Slowest relaxation of a stirred mixture of 3 species

N particles react by
2A ⇌ A + B, k = 3 forward, 3 back
2A ⇌ A + C, k = 2 forward, 2 back
2A ⇌ 2B, k = 1 forward, 1 back
2A ⇌ 2C, k = 1 forward, 1 back
A + B ⇌ 2C, k = 3 forward, 3 back
2B ⇌ 2C, k = 3 forward, 3 back
at rates k·nn′/N, or k·n(n − 1)/N for like reactants. Bound the master equation's least nonzero decay rate Δ, over all compositions, as N → ∞.

All bounds are rounded outwards (lower ones down, upper ones up). The percentage width comes from the printed bounds.

Write dp/dt = −Hp/N. Detailed balance holds at A:B:C = 1:1:1, so H is similar to a sum of positive terms hᵢⱼ, one for each pair of particles. Two particles: H = [[14,−3,−2,−2,−2], [−6,6,0,0,−6], [−4,0,2,0,0], [−2,0,0,8,−6], [−2,−3,0,−6,14]] on AA,AB,AC,BB,CC; and H = 0 on any other pair. So a pair term has norm at most 18.829.

Upper bounds. The fractions obey a′ = −9a² + 2ac + 2b² + 5c², b′ = 5a² − 6ab − 8b² + 9c², c′ = 4a² + 6ab − 2ac + 6b² − 14c². Near an equilibrium, linear observables are eigenfunctions up to an error of order 1/√N, so each nonzero eigenvalue x of the linearized dynamics is at least Δ. Its matrix is minus the Jacobian. For example, by composition A:B:C,
1:1:1 has [[16,−4,−12], [−4,22,−18], [−12,−18,30]]/3, x(3x² − 68x + 336) = 0, so Δ ≤ (34 − 2√37)/3 ≤ 7.2782.

Lower bounds. H² sums products of pair terms that coincide (≥ 0), share one particle (T) or are disjoint (R ≥ 0). If T + tR ≥ κH for n particles and some fixed t, averaging over the n-subsets of N particles gives T + tR(n − 3)/(N − 3) ≥ κH(N − 2)/(n − 2). For large N the left side is at most H², so Δ ≥ κ/(n − 2). For n = 3, κ is the least generalized eigenvalue away from the zero mode. On the class of connected states on which H acts:
AAA,AAB,AAC,ABB,ABC,ACC,BBB,BBC,BCC,CCC: H = [[42,−6,−4,−2,0,−2,0,0,0,0], [−18,26,0,−6,−2,−6,−6,0,−2,0], [−12,0,18,0,−3,−4,0,−2,0,−6], [−6,−6,0,20,0,−6,0,0,−6,0], [0,−4,−6,0,8,0,0,0,0,−18], [−6,−6,−4,−6,0,18,0,0,0,0], [0,−2,0,0,0,0,24,0,−6,0], [0,0,−2,0,0,0,0,8,0,−18], [0,−2,0,−6,0,0,−18,0,14,0], [0,0,−2,0,−3,0,0,−6,0,42]], T = [[1254,−276,−168,−44,24,−30,36,8,24,24], [−828,506,84,−132,−36,−84,−168,0,18,36], [−504,84,168,40,−6,−64,0,16,0,−192], [−132,−132,40,272,0,−52,0,0,−84,0], [144,−72,−12,0,60,24,0,72,0,−540], [−90,−84,−64,−52,12,146,36,0,48,0], [36,−56,0,0,0,12,384,0,−96,0], [24,0,16,0,36,0,0,72,0,−504], [72,18,0,−84,0,48,−288,0,90,0], [24,12,−64,0,−90,0,0,−168,0,1176]], κ = −3.865
That proves nothing.

Lower bounds on Δ as n grows. Knabe's version uses only the n-particle gap ε and the pair term's norm, and the other columns are κ/(n − 2):
n | largest matrix | gap ε of H ≥ | Knabe (ε − 18.829)/(n − 2) | t = 0 | t = 1 | t = 100 | seconds
3 | 10 | 3.139 | none | fails (≈ −3.9) | fails (≈ −3.9) | fails (≈ −3.9) | 0.02
4 | 15 | 6.506 | none | fails (≈ −0.65) | 1.34 | 4.09 | 0.02
5 | 21 | 10.96 | none | 1.07 | 2.59 | 7.196 | 0.03
7 | 36 | 23.23 | 0.8802 | 1.62 | 4.06 | 7.241 | 0.03
10 | 66 | 50.04 | 3.90 | 1.87 | 5.90 | 7.257 | 0.04
15 | 136 | 96.66 | 5.987 | 2.02 | 6.42 | 7.266 | 0.09
25 | 351 | 169.6 | 6.55 | 2.12 | 6.79 | 7.2719 | 0.6

So 7.2719 ≤ Δ ≤ 7.2782, a width of 0.087% of the upper bound. A worst state (uncertified) at n = 25, t = 100 has mean composition 34:34:32%, against 33:33:33% (100% in all before rounding) for the best equilibrium above.